The total spin of the ground state of a Heisenberg magnet on a graph of six sites and six bonds

Site i has spin sᵢ and spin vector Sᵢ (ħ = 1). How large can the total spin of a ground state be, and how much does a larger spin cost?
  (a) H = 2S₁·S₂ + 2S₂·S₃ + S₂·S₄ + S₂·S₅ + S₄·S₆ + S₅·S₆, with spin 1 on sites 1, 2, 3 and 6; 1/2 on sites 4 and 5
  (b) H = S₁·S₂ + S₂·S₃ + S₂·S₄ + S₂·S₅ + S₄·S₆ + S₅·S₆, with all spins 1
  (c) H = S₁·S₂ + S₂·S₃ + S₂·S₄ + S₂·S₅ + 2S₄·S₆ + 2S₅·S₆, with spin 1/2 on sites 1, 3, 4, 5 and 6; 1 on site 2

(a) First take the state with
  S₁ + S₃ (spin 2) and S₂ coupled to spin 1 up, with scalar product −3 and ⟨S₁ᶻ⟩ = ⟨S₃ᶻ⟩ = 3/4, ⟨S₂ᶻ⟩ = −1/2
  S₆ and S₄ + S₅ (spin 1) coupled to spin 0, with scalar product −2
In a group of sites at its largest spin p, Sᵢ acts as sᵢ/p times the group's spin, and an inner bond gives sᵢsⱼ. The moments follow from a rule: if spins p and q are coupled to total spin S with Sᶻ = S, the first has the mean z component [S(S+1) + p(p+1) − q(q+1)]/(2S + 2). A bond between separate factors of the state gives ⟨Sᵢᶻ⟩⟨Sⱼᶻ⟩. This gives ⟨H⟩ = 2·(−3/2) + 2·(−3/2) − 1 − 1 = −8.

If the spins of two groups of sites add up to p ≥ q, the scalar product of their spin vectors is at least −q(p + 1). Two groups of sites whose spins add up to p and q have, at total spin S, a scalar product of at least [S(S+1) − p(p+1) − q(q+1)]/2. When a block's field μ equals one of its allowed values of S, S(S+1)/2 − μS is least there. A multiplet of spin 3 or more has a member with Σᵢ Sᵢᶻ ≥ 3. On it, write H as the sum of the left sides in
  S₂·(S₁ + S₃) − 2(S₁ + S₂ + S₃)ᶻ ≥ (6 − 2 − 6)/2 − 4 = −5
  S₂·(S₁ + S₃ + S₄ + S₅) ≥ −1·4 = −4
  S₆·(S₄ + S₅) − 2(S₄ + S₅ + S₆)ᶻ ≥ (6 − 2·2)/2 − 4 = −3
  2Σᵢ Sᵢᶻ ≥ 6
The shared terms add up: 1 + 1 = 2 for S₁·S₂, S₂·S₃; −1·2 + 2 = 0 for S₂ᶻ, S₁ᶻ, S₃ᶻ, S₆ᶻ, S₄ᶻ, S₅ᶻ. So its energy is at least −6.

Every ground state therefore has spin at most 2, and reaching spin 3 costs at least −6 + 8 = 2. Numerically (uncertified) the two energies are −8.468 and −5.864, so that is 77% of the true cost.

(b) First take the state with
  S₁ + S₃ + S₄ + S₅ (spin 4) and S₂ + S₆ (spin 2) coupled to spin 2 up, with scalar product −10 and ⟨S₁ᶻ⟩ = ⟨S₃ᶻ⟩ = ⟨S₄ᶻ⟩ = ⟨S₅ᶻ⟩ = 5/6, ⟨S₂ᶻ⟩ = ⟨S₆ᶻ⟩ = −2/3
This gives ⟨H⟩ = −5/4 − 5/4 − 5/4 − 5/4 − 5/4 − 5/4 = −15/2 = −7.5.

A multiplet of spin 3 or more has a member with Σᵢ Sᵢᶻ ≥ 3. On it, write H as the sum of the left sides in
  (1/2)(−S₁ᶻ) ≥ −1/2
  (1/2)(−S₃ᶻ) ≥ −1/2
  (1/2)[S₂·(S₁ + S₃) − 2(S₁ + S₂ + S₃)ᶻ] ≥ (1/2)[(6 − 2 − 6)/2 − 4] = −5/2
  (1/2)S₂·(S₁ + S₃ + S₄ + S₅) ≥ −(1/2)·1·5 = −5/2
  (1/2)[S₆·(S₄ + S₅) − 2(S₄ + S₅ + S₆)ᶻ] ≥ −5/2
  (1/2)[(S₂ + S₆)·(S₄ + S₅) − (S₂ + S₄ + S₅ + S₆)ᶻ] ≥ (1/2)[(2 − 2·6)/2 − 1] = −3
  (3/2)Σᵢ Sᵢᶻ ≥ 9/2
Here −1/2 − (1/2)·2 + 3/2 = 0 for S₁ᶻ, S₃ᶻ; 1/2 + 1/2 = 1 for S₁·S₂, S₂·S₃, S₂·S₄, S₂·S₅, S₄·S₆, S₅·S₆; −(1/2)·2 − 1/2 + 3/2 = 0 for S₂ᶻ, S₆ᶻ, S₄ᶻ, S₅ᶻ. So its energy is at least −7.

Every ground state therefore has spin at most 2, and reaching spin 3 costs at least −7 + 15/2 = 1/2 = 0.5. Numerically the two energies are −7.817 and −6.096, so that is 29% of the true cost.

(c) First take the state with
  S₁ + S₃ + S₄ + S₅ (spin 2) and S₂ + S₆ (spin 3/2) coupled to spin 1/2 up, with scalar product −9/2 and ⟨S₁ᶻ⟩ = ⟨S₃ᶻ⟩ = ⟨S₄ᶻ⟩ = ⟨S₅ᶻ⟩ = 1/4, ⟨S₂ᶻ⟩ = −1/3, ⟨S₆ᶻ⟩ = −1/6
This gives ⟨H⟩ = −3/4 − 3/4 − 3/4 − 3/4 + 2·(−3/8) + 2·(−3/8) = −9/2 = −4.5.

A multiplet of spin 3/2 or more has a member with Σᵢ Sᵢᶻ ≥ 3/2. On it, write H as the sum of the left sides in
  (3/4)[S₄·S₆ − (S₄ + S₆)ᶻ] ≥ (3/4)[(2 − 2·(3/4))/2 − 1] = −9/16
  (3/4)[S₅·S₆ − (S₅ + S₆)ᶻ] ≥ −9/16
  (1/2)[S₂·(S₁ + S₃ + S₄) − (3/2)(S₁ + S₂ + S₃ + S₄)ᶻ] ≥ (1/2)[(15/4 − 2 − 15/4)/2 − 9/4] = −13/8
  (1/2)[S₂·(S₁ + S₃ + S₅) − (3/2)(S₁ + S₂ + S₃ + S₅)ᶻ] ≥ −13/8
  (3/4)S₆·(S₄ + S₅) ≥ −(3/4)·(1/2)·2 = −3/4
  (1/2)(S₂ + S₆)·(S₄ + S₅) ≥ −(1/2)·1·(5/2) = −5/4
  (3/2)Σᵢ Sᵢᶻ ≥ 9/4
Here 3/4 + 3/4 + 1/2 = 2 for S₄·S₆, S₅·S₆; −3/4 − (1/2)·(3/2) + 3/2 = 0 for S₄ᶻ, S₅ᶻ; −3/4 − 3/4 + 3/2 = 0 for S₆ᶻ; 1/2 + 1/2 = 1 for S₁·S₂, S₂·S₃, S₂·S₄, S₂·S₅; −(1/2)·(3/2) − (1/2)·(3/2) + 3/2 = 0 for S₂ᶻ, S₁ᶻ, S₃ᶻ. So its energy is at least −33/8 = −4.125.

Every ground state therefore has spin 1/2, and reaching spin 3/2 costs at least −33/8 + 9/2 = 3/8 = 0.375. Numerically the two energies are −4.849 and −3.354, so that is 25% of the true cost.